Choosing moments to bound the energy of a seven-site cluster with 14 bonds in the Hubbard model

The seven sites have one orbital each, and the 14 bonds are 1–2, 3–4–5–6–7, 1–3, 1–4, 1–5, 1–6, 1–7, 3–6, 3–7, 4–7 and 5–7. The Hamiltonian is H = −t Σ hᵢⱼ + U Σ nᵢ↑nᵢ↓, where hᵢⱼ = Σσ (c†ᵢσ cⱼσ + h.c.) hops along a bond. Here t = 1 and U = 2, so energies are in units of t.

E₀ is the lowest energy of this finite lattice model with five electrons. Which of 12 families of constraints raise a lower bound on it most cheaply?

Bounds are rounded outwards (lower ones down, upper ones up). Unless stated otherwise, gaps and percentages come from the printed numbers.

The one-electron levels are −4.421, −0.452, 0 (twice), 1.184, 1.689 and 2, so five free electrons leave an open shell, with one in the two orbitals at 0, at a total of −9.75. With the interaction, the best determinant found gives E₀ ≤ −8.31562, and a Lanczos vector of spin 1/2 over 735 determinants gives E₀ ≤ −8.42288. Their difference, 0.10726, serves as the correlation energy.

A ground state chosen with total Sᶻ = ½ makes the matrix ⟨A†B⟩ positive semidefinite for A, B in any list of operators, and has ⟨A†(Σnᵢ − 5)⟩ = ⟨A†(Sᶻ − ½)⟩ = 0, so the least ⟨H⟩ under these conditions is a lower bound. The first list has 1, cᵢσ, nᵢ, nᵢ↑nᵢ↓, cᵢ↑cᵢ↓, the spins Sᵢ and their adjoints. Operators that lead to an impossible sector are set to annihilate the state. Averaging over the eight permutations of the sites that preserve H leaves 110 unknown moments, and the bound is −9.49487. No state has the optimal moments found. They make site 2 empty, single and double with probabilities p₀ = 0.000, p₁ = 1.000 and p₂ = 0.000, for which Cauchy–Schwarz limits |⟨h₁₂⟩| to √(8p₁)(√p₀ + √p₂) = 0.00, yet they have 1.48.

At site 3 the equations of motion are
  [c₃↑, H] = −c₁↑ − c₄↑ − c₆↑ − c₇↑ + 2n₃↓c₃↑,
  [n₃↓c₃↑, H] = 2n₃↓c₃↑ − (n₃↓c₁↑ − S⁻₃c₁↓ + c†₁↓c₃↑c₃↓) − (n₃↓c₄↑ − S⁻₃c₄↓ + c†₄↓c₃↑c₃↓) − (n₃↓c₆↑ − S⁻₃c₆↓ + c†₆↓c₃↑c₃↓) − (n₃↓c₇↑ − S⁻₃c₇↓ + c†₇↓c₃↑c₃↓).
They suggest some of these 12 candidates, each taken together with adjoints, spin-rotated images and i ↔ j:
- Hubbard operators: nᵢ↓cᵢ↑ on the 7 sites
- bond hops: c†ᵢσ cⱼσ′ on the 14 bonds
- bond pairs: cᵢσ cⱼσ′ on the 14 bonds
- spin-dressed electrons: Sᶻᵢcⱼ↑ + S⁻ᵢcⱼ↓ on the 14 bonds
- charge-dressed electrons: nᵢcⱼ↑ on the 14 bonds
- pair-dressed holes: c†ⱼ↓cᵢ↑cᵢ↓ on the 14 bonds
- electron triples: cᵢ↑cᵢ↓cⱼ↑ on the 14 bonds
- assisted hops: Σσ (nᵢ,−σ − ½)c†ᵢσ cⱼσ on the 14 bonds
- distant spin dressings: Sᶻᵢcₖ↑ + S⁻ᵢcₖ↓ on the 7 pairs i, k two bonds apart
- distant hops: c†ᵢσ cₖσ′ on the 7 pairs i, k two bonds apart
- two-site density matrices: ρ ⪰ 0 on the 14 bonds
- three-site density matrices: ρ ⪰ 0 on the 25 connected triples

Each round tries every candidate left. The table gives the share of the remaining gap that it closes, and in brackets the moments that it adds. Of those that close at least 2% and a third of the round's largest share, the best per added moment is kept. A row ends when its family is kept. We stop after six rounds. Figures for sets whose bounds aren't printed use unrounded values.

candidate | round 1 | round 2 | round 3 | round 4 | round 5 | round 6
Hubbard operators | 54% (44)
bond hops | 45% (244) | 34% (226) | 22% (226) | 7% (203) | 5% (137) | 10% (94)
bond pairs | 20% (152) | 16% (134) | 1% (134) | 0.5% (134) | 0% (103) | 45% (53)
spin-dressed electrons | 0% (224) | 84% (242) | 79% (242) | 74% (348)
charge-dressed electrons | 14% (202) | 26% (208) | 7% (208) | 34% (321) | 34% (352) | 71% (410)
pair-dressed holes | 31% (181) | 13% (221) | 4% (221) | 5% (321) | 43% (365)
electron triples | 0% (208) | 0.2% (188) | 0% (188) | 0% (188) | 0.1% (164) | 35% (26)
assisted hops | 22% (263) | 11% (232) | 1% (232) | 0.1% (232) | 0.4% (191) | 2% (148)
distant spin dressings | 0% (87) | 57% (100) | 61% (100)
distant hops | 3% (119) | 4% (109) | 15% (109) | 3% (86) | 2% (58) | 5% (48)
two-site density matrices | 21% (28) | 32% (0)
three-site density matrices | 46% (1019) | 79% (975) | 70% (975) | 57% (947) | 73% (748) | 84% (594)

round | added | moments | largest block | seconds for the kept set | E₀ ≥ | gap/correlation energy
1 | Hubbard operators | 154 | 11 | 0.07 | −8.91129 | 455%
2 | two-site density matrices | 154 | 11 | 0.1 | −8.75712 | 312%
3 | distant spin dressings | 254 | 13 | 0.2 | −8.55405 | 122%
4 | spin-dressed electrons | 602 | 23 | 0.5 | −8.45718 | 32%
5 | pair-dressed holes | 967 | 33 | 1.8 | −8.44237 | 18%
6 | electron triples | 993 | 33 | 1.8 | −8.43561 | 12%

The spin-dressed electrons work together with the Hubbard operators: they raise the bound by under 0.001 in round 1, but by 0.409 in round 2. Once the Hubbard operators are in, the gain from pair-dressed holes falls from 0.329 to 0.063. Leaving one family out of the final set multiplies its gap by 28 (Hubbard operators), 1.03 (two-site density matrices), 3.9 (distant spin dressings), 8.4 (spin-dressed electrons), 2.7 (pair-dressed holes) and 1.53 (electron triples).

Here are some uncertified moments of the optima found, beside the symmetry-averaged trial state's. Some spin correlations are left out.

moment | round 1 | round 2 | round 6 | trial state
⟨n₁⟩ | 0.601 | 0.560 | 0.561 | 0.548
⟨n₂⟩ | 0.846 | 0.820 | 0.831 | 0.825
⟨n₃⟩ | 0.772 | 0.794 | 0.787 | 0.791
⟨n₇⟩ | 0.463 | 0.444 | 0.462 | 0.462
⟨n₁↑n₁↓⟩ | 0.039 | 0.058 | 0.059 | 0.057
⟨n₂↑n₂↓⟩ | 0.006 | 0.006 | 0.011 | 0.006
⟨n₃↑n₃↓⟩ | 0.028 | 0.036 | 0.062 | 0.064
⟨n₇↑n₇↓⟩ | 0.029 | 0.034 | 0.039 | 0.040
⟨h₁₂⟩ | 0.927 | 0.839 | 0.799 | 0.770
⟨h₁₃⟩ | 0.595 | 0.610 | 0.616 | 0.621
⟨h₁₇⟩ | 0.635 | 0.649 | 0.724 | 0.736
⟨h₃₄⟩ | 0.601 | 0.603 | 0.568 | 0.565
⟨h₃₇⟩ | 0.734 | 0.724 | 0.723 | 0.723
⟨S₁·S₂⟩ | – | – | −0.038 | −0.027
⟨S₁·S₃⟩ | – | – | −0.038 | −0.039
⟨S₁·S₇⟩ | – | – | −0.054 | −0.055
⟨S₃·S₄⟩ | – | – | −0.213 | −0.248

The mean occupations per one-electron orbital, each rounded on its own, are:

level | round 1 | round 2 | round 6 | trial state
−4.421 | 1.993 | 1.987 | 1.979 | 1.978
−0.452 | 1.099 | 1.032 | 1.011 | 0.992
0.000 | 0.944 | 0.985 | 0.989 | 1.000
1.184 | 0.014 | 0.005 | 0.005 | 0.004
1.689 | 0.006 | 0.006 | 0.011 | 0.008
2.000 | 0.00007 | 0.000 | 0.016 | 0.018

With the multipliers checked in interval arithmetic, the families kept give −8.43561 ≤ E₀ ≤ −8.42288. For other values of U, here is the bracket with the first list and Hubbard operators, and the share of it that one more family closes.

U | −8 | −2 | 1 | 4 | 8 | 16
E₀ ≤ | −21.617 | −12.105 | −8.816 | −7.817 | −7.053 | −6.317
E₀ ≥ | −22.907 | −12.500 | −9.119 | −8.582 | −8.098 | −7.516
bond hops | 18% | 42% | 31% | 33% | 31% | 27%
bond pairs | 0% | 2% | 17% | 17% | 17% | 15%
spin-dressed electrons | 19% | 35% | 75% | 83% | 79% | 73%
charge-dressed electrons | 35% | 53% | 28% | 27% | 28% | 29%
pair-dressed holes | 35% | 41% | 11% | 13% | 12% | 11%
electron triples | 0% | 0% | 0% | 0.3% | 1% | 0.2%
assisted hops | 4% | 2% | 11% | 12% | 14% | 16%
distant spin dressings | 22% | 38% | 40% | 61% | 63% | 63%
distant hops | 10% | 14% | 0% | 5% | 7% | 7%
two-site density matrices | 17% | 25% | 32% | 32% | 33% | 33%
three-site density matrices | 65% | 79% | 73% | 83% | 87% | 90%